Two unequal rooms joined by one door

The hard box 0 < x < 11, 0 < y < 3 has a thin hard wall at x = 6, open for 0 < y < 1. Bound the lowest levels of the continuum −∇².

Bounds, including those on the lowest level's shift, are rounded outwards (lower ones down, upper ones up). Gaps, percentages and the shift come from the printed numbers.

Without the wall, the first levels are 130π²/1089 = 1.178 and 157π²/1089 = 1.423. With the door shut, the first is 5π²/36 = 1.3707784. At energy E, the mode sin qy with q = mπ/3 has κ = √(q² − E), and with unit value at the wall and zero at both ends, its slope drops there by D = κ(coth 6κ + coth 5κ).

Weinstein's method lowers the levels by relaxing ψ = 0 on the wall to the single condition ∫gψ dy = 0. Take g = 12 on (1, 1.25) and 5 on (1.25, 3), so that G = ∫g sin qy dy = [12 cos(q) − 7 cos(5q/4) − 5 cos(3q)]/q. At E = 1.36:

m | κ | D | G | G²/D ≤
1 | 0.513203i | −9.008 | 8.774 | −8.546
2 | 1.7397 | 3.479 | −2.3576 | 1.598
3 | 2.917 | 5.834 | −0.653 | 0.074
4 | 4.023 | 8.046 | −3.462 | 1.490
5 | 5.104 | 10.21 | 0.809 | 0.065
6 | 6.174 | 12.35 | 1.114 | 0.101
7 | 7.237 | 14.47 | 2.423 | 0.406
8 | 8.296 | 16.59 | −0.895 | 0.049
9 | 9.352 | 18.70 | −1.268 | 0.086
10 | 10.407 | 20.81 | −1.629 | 0.128

The later terms add at most 0.298, for a total of at most −4.251. A negative total means that the constraint removes the one level below E, so λ₁ ≥ 1.36. From above, let ψ solve −∇²ψ = Eψ in each room. Across the door it is piecewise linear, with 0 at the ends and 1 at 0.5. Its transform is F = [4 sin(q/2) − 2 sin(q)]/q². At E = 1.37:

m | κ | D | F | F²D ≤
1 | 0.52285494i | −118.05 | 0.24434 | −7.047
2 | 1.737 | 3.474 | 0.3949 | 0.542
3 | 2.9154 | 5.831 | 0.4053 | 0.958
4 | 4.022 | 8.044 | 0.2961 | 0.706
5 | 5.103 | 10.21 | 0.1361 | 0.190
7 | 7.236 | 14.47 | −0.0695 | 0.070
8 | 8.295 | 16.59 | −0.074 | 0.091
9 | 9.352 | 18.70 | −0.045 | 0.038
10 | 10.406 | 20.81 | −0.016 | 0.006
11 | 11.46 | 22.92 | −0.002 | 0.001

The modes that the table skips have F = 0. The later terms add at most 0.055, for a total of at most −4.39. This has the sign of ∫|∇ψ|² − Eψ², so λ₁ ≤ 1.37. With several functions of each kind the sums become matrices, whose negative eigenvalues count the levels. The first row below starts afresh, with a constant g on each piece of wall and a single hat function in each door, and later rows subdivide these, most finely near the wall's tips.

functions g, ψ | λ₁ | λ₂ | λ₃ | λ₄ | λ₁'s gap/shift | time
1, 1 | 1.3623 to 1.3687 | 1.478 to 1.488 | 2.156 to 2.185 | 2.612 to 2.661 | 198% | 70 ms
4, 2 | 1.3668 to 1.3681 | 1.485 to 1.487 | 2.176 to 2.182 | 2.647 to 2.656 | 40% | 90 ms
7, 5 | 1.36740 to 1.36765 | 1.485 to 1.487 | 2.179 to 2.181 | 2.651 to 2.653 | 7.7% | 0.1 s
14, 12 | 1.367526 to 1.367548 | 1.486 to 1.487 | 2.179 to 2.180 | 2.652 to 2.653 | 0.68% | 0.2 s

The shift of λ₁ from the shut room is 0.003230 to 0.003253, and the table divides by the first. That is 1.7% of what removing the wall would give, with 33% of it open.